Ising model on the square bilayer, with J₁, J₁′, J₂, J₂′, J₃ and J₅′

The infinite square bilayer consists of the integer points (x, y, z) with z = 0 or 1, with metric R² = x² + y² + z². Each site has a spin σ = ±1, and H = Σ J σᵢσⱼ, counting each pair once, with couplings labelled by symmetry class.

class | R² | example | pairs per site
1 | 1 | (0,0,0) to (1,0,0), Δz = 0 | 2
1′ | 1 | (0,0,0) to (0,0,1), Δz = ±1 | 1/2
2 | 2 | (0,0,0) to (1,0,1), Δz = ±1 | 2
2′ | 2 | (0,0,0) to (1,1,0), Δz = 0 | 2
3 | 3 | (0,0,0) to (1,1,1) | 2
5′ | 5 | (0,0,0) to (2,0,1), Δz = ±1 | 2

Bound the ground-state energy per site, E₀, for (J₁, J₁′, J₂, J₂′, J₃, J₅′) = (3, 2, 2, 3, 1, 3), (4, −3, 3, −2, 1, 1), (5, −3, 3, 2, 1, 2), (−3, −3, −3, 1, 2, 2) and (3, −2, −1, 1, 1, −1).

With spatial averages C = ⟨σᵢσⱼ⟩, the energy per site is E = 2J₁C₁ + (1/2)J₁′C₁′ + 2J₂C₂ + 2J₂′C₂′ + 2J₃C₃ + 2J₅′C₅′. An inequality that holds in every state of a small cluster can be averaged over all the cluster's symmetry images. That makes it a linear constraint on these moments in any configuration, periodic or not. Below, a, b, c, … are the values on a cluster's sites, in order, and brackets give the classes of their pairs. Each step adds a constraint that the last optimum violates, and minimizes E again. The steps were picked from a wider search, with the final certificate known.

For (3, 2, 2, 3, 1, 3), E = 6C₁ + C₁′ + 4C₂ + 6C₂′ + 2C₃ + 6C₅′. Term by term, E ≥ −25 at the moments (C₁, C₁′, C₂, C₂′, C₃, C₅′) = (−1, −1, −1, −1, −1, −1).
On the right triangle a (0,0,0), b (1,0,0), c (0,1,0) [ab, ac in class 1; bc in 2′], ⟨(a+b+c)²⟩ = 3 + 4C₁ + 2C₂′ ≥ 1, as the sum is odd, so L₁ = 1 + 2C₁ + C₂′ ≥ 0. It was −2 at the last optimum; now linear programming gives E ≥ −19 at (0, −1, −1, −1, −1, −1).
On the right triangle a (0,0,0), b (1,1,0), c (2,0,1) [ab in 2′; bc in 3; ac in 5′], (a+b+c)² ≥ 1 gives L₂ = 1 + C₂′ + C₃ + C₅′ ≥ 0. It was −2; now E ≥ −15 at (0, −1, −1, −1, 1, −1).
On (1,0,0), (0,1,0), (0,0,1) [ac, bc in 2; ab in 2′], (a+b+c)² ≥ 1 gives L₃ = 1 + 2C₂ + C₂′ ≥ 0. It was −2; now E ≥ −13 at (−1, −1, −1, 1, −1, −1).
On (0,0,0), (1,0,0), (0,0,1) [ab in 1; ac in 1′; bc in 2], (a+b+c)² ≥ 1 gives L₄ = 1 + C₁ + C₁′ + C₂ ≥ 0. It was −2; now E ≥ −11 at (−1, 1, −1, 1, −1, −1).
The certificate is E + 11 = (5/2)L₁ + 2L₂ + (3/2)L₃ + L₄ + 4(1 + C₅′), in which no term is negative. From above, a search of periodic cells suggests σ = −1 only where y + z ≡ 0 mod 2 (4-site cell). Per cell 4 of 8, 2 of 2, 4 of 8, 8 of 8, 0 of 8 and 8 of 8 pairs are antiparallel, and the moments are (0, −1, 0, −1, 1, −1), so E₀ = −11.
Relative to the ordering energy (a uniformly random configuration’s energy minus this one’s), 11, the gap went 127%, 73%, 36%, 18%, 0, and dropping one constraint reopens it to 45% (L₁), 36% (L₂), 27% (L₃) or 18% (L₄). The simpler choice of σ = −1 only where z ≡ 1 mod 2 (2-site cell) has moments (1, −1, −1, 1, −1, −1), so the certificate's nonzero term is L₁ = 4, and it lies (5/2)·4 = 10 above the lower bound.

For (4, −3, 3, −2, 1, 1), E = 8C₁ − (3/2)C₁′ + 6C₂ − 4C₂′ + 2C₃ + 2C₅′. With L₁ to L₄, E ≥ −47/2 at (−1, 1, −1, 1, −1, −1).
On (0,0,0), (1,1,0), (0,0,1) [ac in 1′; ab in 2′; bc in 3], (b+c−a)² ≥ 1 gives L₅ = 1 − C₁′ − C₂′ + C₃ ≥ 0. It was −2; now E ≥ −39/2 at (−1, 1, −1, 1, 1, −1).
On the sites of L₂, (a−b+c)² ≥ 1 gives L₆ = 1 − C₂′ − C₃ + C₅′ ≥ 0. It was −2; now E ≥ −31/2 at (−1, 1, −1, 1, 1, 1).
The certificate is E + 31/2 = 2L₁ + (5/2)L₄ + 4L₅ + 2L₆ + (3/2)(1 + C₁) + (7/2)(1 + C₂). Take σ = −1 only where x + y ≡ 0 mod 2 (4-site cell). Per cell 8 of 8, 0 of 2, 8 of 8, 0 of 8, 0 of 8 and 0 of 8 pairs are antiparallel, which matches the optimum, so E₀ = −31/2.
Relative to the ordering energy, 31/2, the gap went 52%, 26%, 0, and dropping one constraint reopens it to 1.3% (L₁), 32% (L₄), 52% (L₅) or 26% (L₆). For general couplings the multipliers are 2J₂′ + 2J₃ + 4J₅′ on L₁, (J₁′ + 4J₃ + 4J₅′)/2 on L₄, 2J₃ + 2J₅′ on L₅, 2J₅′ on L₆, (4J₁ − J₁′ − 8J₂′ − 12J₃ − 20J₅′)/2 on (1 + C₁) and (4J₂ − J₁′ − 4J₃ − 4J₅′)/2 on (1 + C₂). Varying J₅′ alone, the proof holds for 1/2 ≤ J₅′ ≤ 23/20.

For (5, −3, 3, 2, 1, 2), E = 10C₁ − (3/2)C₁′ + 6C₂ + 4C₂′ + 2C₃ + 4C₅′. With L₁ to L₆, E ≥ −29/2 at (−2/3, 1/3, −2/3, 1/3, −1/3, −1).
On (0,0,0), (1,0,0), (2,0,1) [ab in 1; bc in 2; ac in 5′], (a+b+c)² ≥ 1 gives L₇ = 1 + C₁ + C₂ + C₅′ ≥ 0. It was −4/3; now E ≥ −61/6 at (−1/3, 1, −1/3, −1/3, −1/3, −1/3).
On a (0,−1,0), b (−1,0,0), c (0,0,0), d (1,0,1), e (0,1,1) [ac, bc in 1; cd, ce in 2; ab, de in 2′; ad, be in 3; ae, bd in 5′], ⟨(a+b+c+d+e)²⟩ = 5 + 4C₁ + 4C₂ + 4C₂′ + 4C₃ + 4C₅′ ≥ 1, so L₈ = 1 + C₁ + C₂ + C₂′ + C₃ + C₅′ ≥ 0. It was −2/3; now E ≥ −19/2 at (−1/2, 1, −1/2, 0, 0, 0).
The certificate is E + 19/2 = 3L₁ + L₃ + L₅ + 3L₇ + L₈ + (1/2)(1 − C₁′). Take σ = −1 only where 2x + y ≡ 0, 1 mod 4 (8-site cell). Per cell 12 of 16, 0 of 4, 12 of 16, 8 of 16, 8 of 16 and 8 of 16 pairs are antiparallel, which matches the optimum, so E₀ = −19/2.
Relative to the ordering energy, 19/2, the gap went 53%, 7.0%, 0, and dropping one constraint reopens it to 42% (L₁), 11% (L₃), 21% (L₅), 23% (L₇) or 7.0% (L₈). As C₅′ = −(1/2)L₁ − (1/2)L₃ − (1/2)L₅ + (1/2)L₇ + (1/2)L₈ + (1/2)(1 − C₁′), any configuration within ε of E₀ has −(1/2)ε ≤ C₅′ ≤ ε.

For (−3, −3, −3, 1, 2, 2), E = −6C₁ − (3/2)C₁′ − 6C₂ + 2C₂′ + 4C₃ + 4C₅′. With L₁ to L₈, E ≥ −35/2 at (1, 1, 1, 0, 0, −1).
On the sites of L₇, (a−b+c)² ≥ 1 gives L₉ = 1 − C₁ − C₂ + C₅′ ≥ 0. It was −2; now E ≥ −31/2 at (1, 1, 1, −1, −1, 1).
On (0,0,0), (0,1,0), (1,0,1) [ab in 1; ac in 2; bc in 3], (b+c−a)² ≥ 1 gives L₁₀ = 1 − C₁ − C₂ + C₃ ≥ 0. It was −2; now E ≥ −19/2 at (1, 1, 0, −1, 0, 0).
On the sites of L₁, (b+c−a)² ≥ 1 gives L₁₁ = 1 − 2C₁ + C₂′ ≥ 0. It was −2, but (0, 1, 1, −1, 0, 0) still reaches −19/2.
On the sites of L₃, (a+b−c)² ≥ 1 gives L₁₂ = 1 − 2C₂ + C₂′ ≥ 0. It was −2; now E ≥ −53/6 at (1/3, 1, 1/3, −1/3, −1/3, −1/3).
On the sites of L₈, ⟨(a+b−c+d+e)²⟩ = 5 − 4C₁ − 4C₂ + 4C₂′ + 4C₃ + 4C₅′ ≥ 1, so L₁₃ = 1 − C₁ − C₂ + C₂′ + C₃ + C₅′ ≥ 0. It was −2/3; now E ≥ −15/2 at (1/2, 1, 1/2, 0, 0, 0).
The certificate is E + 15/2 = 2L₉ + 2L₁₀ + 2L₁₃ + (3/2)(1 − C₁′). Take σ = −1 only where y ≡ 0, 1 mod 4 (8-site cell). Per cell 4 of 16, 0 of 4, 4 of 16, 8 of 16, 8 of 16 and 8 of 16 pairs are antiparallel, which matches the optimum, so E₀ = −15/2.
Relative to the ordering energy, 15/2, the gap went 133%, 107%, 27%, 27%, 18%, 0, and dropping one constraint reopens it to 18% (L₉), 13% (L₁₀) or 18% (L₁₃). For general couplings the multipliers are (3J₂ + 2J₃ + 2J₅′ − J₁ − 2J₂′)/2 on L₅, (2J₅′ − J₁ − J₂ − 2J₂′ − 2J₃)/2 on L₉, −2J₂ − 2J₅′ on L₁₀, J₂ − J₁ on L₁₁, (J₁ + J₂ + 2J₂′ + 2J₃ + 2J₅′)/2 on L₁₃ and (J₁ − J₁′ − 3J₂ + 2J₂′ − 2J₃ − 2J₅′)/2 on (1 − C₁′). Varying J₃ alone, the proof holds for 2 ≤ J₃ ≤ 7/2. Above 7/2 the structure is beaten by σ = −1 only where x + y + z ≡ 0 mod 2 (4-site cell), with moments (−1, −1, 1, 1, −1, −1).

For (3, −2, −1, 1, 1, −1), E = 6C₁ − C₁′ − 2C₂ + 2C₂′ + 2C₃ − 2C₅′. With L₁ to L₁₃, E ≥ −9 at (−1, −1, 1, 1, −1, 1).
On the sites of L₇, (a+b−c)² ≥ 1 gives L₁₄ = 1 + C₁ − C₂ − C₅′ ≥ 0. It was −2; now E ≥ −7 at (0, 1, 0, −1, −1, 1).
The certificate is E + 7 = 2L₁ + 2L₁₄ + (1 − C₁′) + 2(1 + C₃). Take σ = −1 only where y ≡ 0 mod 2 (4-site cell). Per cell 4 of 8, 0 of 2, 4 of 8, 8 of 8, 8 of 8 and 0 of 8 pairs are antiparallel, which matches the optimum, so E₀ = −7.
Relative to the ordering energy, 7, the gap went 29%, 0, and dropping one constraint reopens it to 29% (L₁₄). Dropping just L₁ costs nothing. For general couplings the multipliers are J₁ + J₅′ on L₁, J₁ − J₂ − 2J₂′ + 2J₅′ on L₅, J₅′ − J₂ on L₁₂, −2J₅′ on L₁₄, (2J₂ + 4J₂′ − 2J₁ − J₁′ − 4J₅′)/2 on (1 − C₁′) and J₂ + 2J₂′ + 2J₃ − J₁ − 2J₅′ on (1 + C₃). Varying J₅′ alone, the proof holds for −1 ≤ J₅′ ≤ −1/2. Above −1/2 the structure is beaten by σ = −1 only where x + y + z ≡ 0 mod 2 (4-site cell), with moments (−1, −1, 1, 1, −1, −1).

The searches whose results were kept took 0.6 s.